Zero-range trimers of two identical ⁸⁷Sr fermions and one ⁷Li atom

Two identical ⁸⁷Sr fermions and one ⁷Li atom are at rest in the continuum, with orbital angular momentum L = 1. Units are such that ħ²/2m = 7/87 and 1. The ⁸⁷Sr–⁷Li pairs alone have zero-range s-wave forces, which act only while the third particle's wave number q is below Λ = 1. The scattering length is a = 3000, 500, 200, 20 or 5. Enclose the trimers' energies E = −B.

Bounds and ranges are rounded outwards (lower ends down, upper ends up), with λ rounded up. Percentage excesses come from the printed bounds.

Counting levels. Below the dimer threshold, the number of levels under −B equals the number of eigenvalues above 1 of the Skorniakov–Ter-Martirosian kernel K(q, q′) on 0 < q < Λ (Birman–Schwinger). With k = ħ²/2m, a pair ij and its spectator l have kinetic energy κp² + νq², where κ = kᵢ + kⱼ and ν = kₗ + kᵢkⱼ/κ, and d(q) is the pair's inverse scattering amplitude. Passing a particle k from a pair κ to a pair κ′ contributes w/(π sin φ) times the Legendre function Q₁(z) = z artanh(1/z) − 1, where sin φ = k/√(κκ′) and w counts the exchanges; the signs from Fermi statistics and from odd L cancel:
⁸⁷Sr–⁷Li has κ = 94/87 and ν ≈ 0.1549, so d(q) = √(0.1434q² + (87/94)B) − 1/a;
w = 1 and sin φ ≈ 0.9255 give K ≈ 0.3439 Q₁[((94/87)q² + (94/87)q′² + B)/(2qq′)]/√(d(q) d(q′)).
These decimals are rounded, and everything is calculated from the unrounded κ, ν and sin φ.

Scale invariance. At B = 1/a = 0 and without the cut-off, K multiplies q^(is − 1/2) by 2[s cosh(φs) − cot φ sinh(φs)]/[(1 + s²) sin 2φ sinh(πs/2)]. At s = 0 and φ ≈ 1.182438 this becomes 4(1 − φ cot φ)/(π sin 2φ), which is at most λ = 0.9377. Since Q₁ is positive and falls as B grows, Schur's test rules out levels below −B if d(q) ≥ λq√(ν/κ) for all q < Λ. Take a = 200, where the threshold is at B ≈ 2.701×10⁻⁵. As λ < 1 there is no Efimov effect, and B ≤ κ/[a²(1 − λ²)] ≤ 0.000224 whatever the cut-off.

Sharper tests. A trace of K² or K⁴ below 1 also excludes levels. For two-sided bounds, K is interpolated at n Gauss points on each of about 18 panels (more at shallower depths). Analyticity bounds the error in the Hilbert–Schmidt norm by a δ ∝ 3⁻ⁿ, and no eigenvalue moves by more. For the lowest level:
test | B ≥ | B ≤ | its excess over the best lower bound | time
Schur's test | – | 0.000224 | 377% | <0.01 s
tr K² < 1 | – | 0.000530 | 1029% | 0.08 s
tr K⁴ < 1 | – | 8.01×10⁻⁵ | 71% | 0.1 s
n = 7, δ ≈ 1.0 | – | – | skipped, as δ is large | 0.02 s
n = 10, δ ≈ 0.039 | 3.9×10⁻⁵ | 6.3×10⁻⁵ | 34% | 0.1 s
n = 14, δ ≈ 0.00048 | 4.679×10⁻⁵ | 4.706×10⁻⁵ | 0.29% | 0.3 s
n = 19, δ ≈ 2.0×10⁻⁶ | 4.69250×10⁻⁵ | 4.69263×10⁻⁵ | 0.0028% | 0.5 s
At that level K's largest eigenvalues in size are about 1.000, 0.765, 0.549, 0.379 and 0.260; all but the 1 are slack in the traces. As the depth below threshold shrinks, the three highest eigenvalues rise (uncertified; the trace runs over all, unrounded):
depth | first | second | third | tr K²
0.002 | 0.6872 | 0.3742 | 0.1972 | 0.6675
0.0002 | 0.8371 | 0.5762 | 0.3670 | 1.258
2×10⁻⁵ | 0.9996 | 0.7649 | 0.5487 | 2.159
2×10⁻⁶ | 1.274 | 0.8915 | 0.6833 | 3.371
2×10⁻⁷ | 1.440 | 0.9404 | 0.7328 | 4.080
2×10⁻⁹ | 1.481 | 0.9527 | 0.7443 | 4.267

The spectrum, with n = 19 (14 for the last column) and up to five levels. Depths are measured from the threshold.
a | threshold B | depths of the levels | any other is shallower than
3000 | 1.201×10⁻⁷ | [9.653×10⁻⁸, 9.655×10⁻⁸] | 1×10⁻¹¹
500 | 4.322×10⁻⁶ | [3.360×10⁻⁶, 3.361×10⁻⁶] | 4×10⁻¹⁰
200 | 2.701×10⁻⁵ | [1.991×10⁻⁵, 1.992×10⁻⁵] | 3×10⁻⁹
20 | 0.002701 | [0.001163, 0.001164] | 3×10⁻⁷
5 | 0.04322 | [0.005458, 0.005459] | 4×10⁻⁶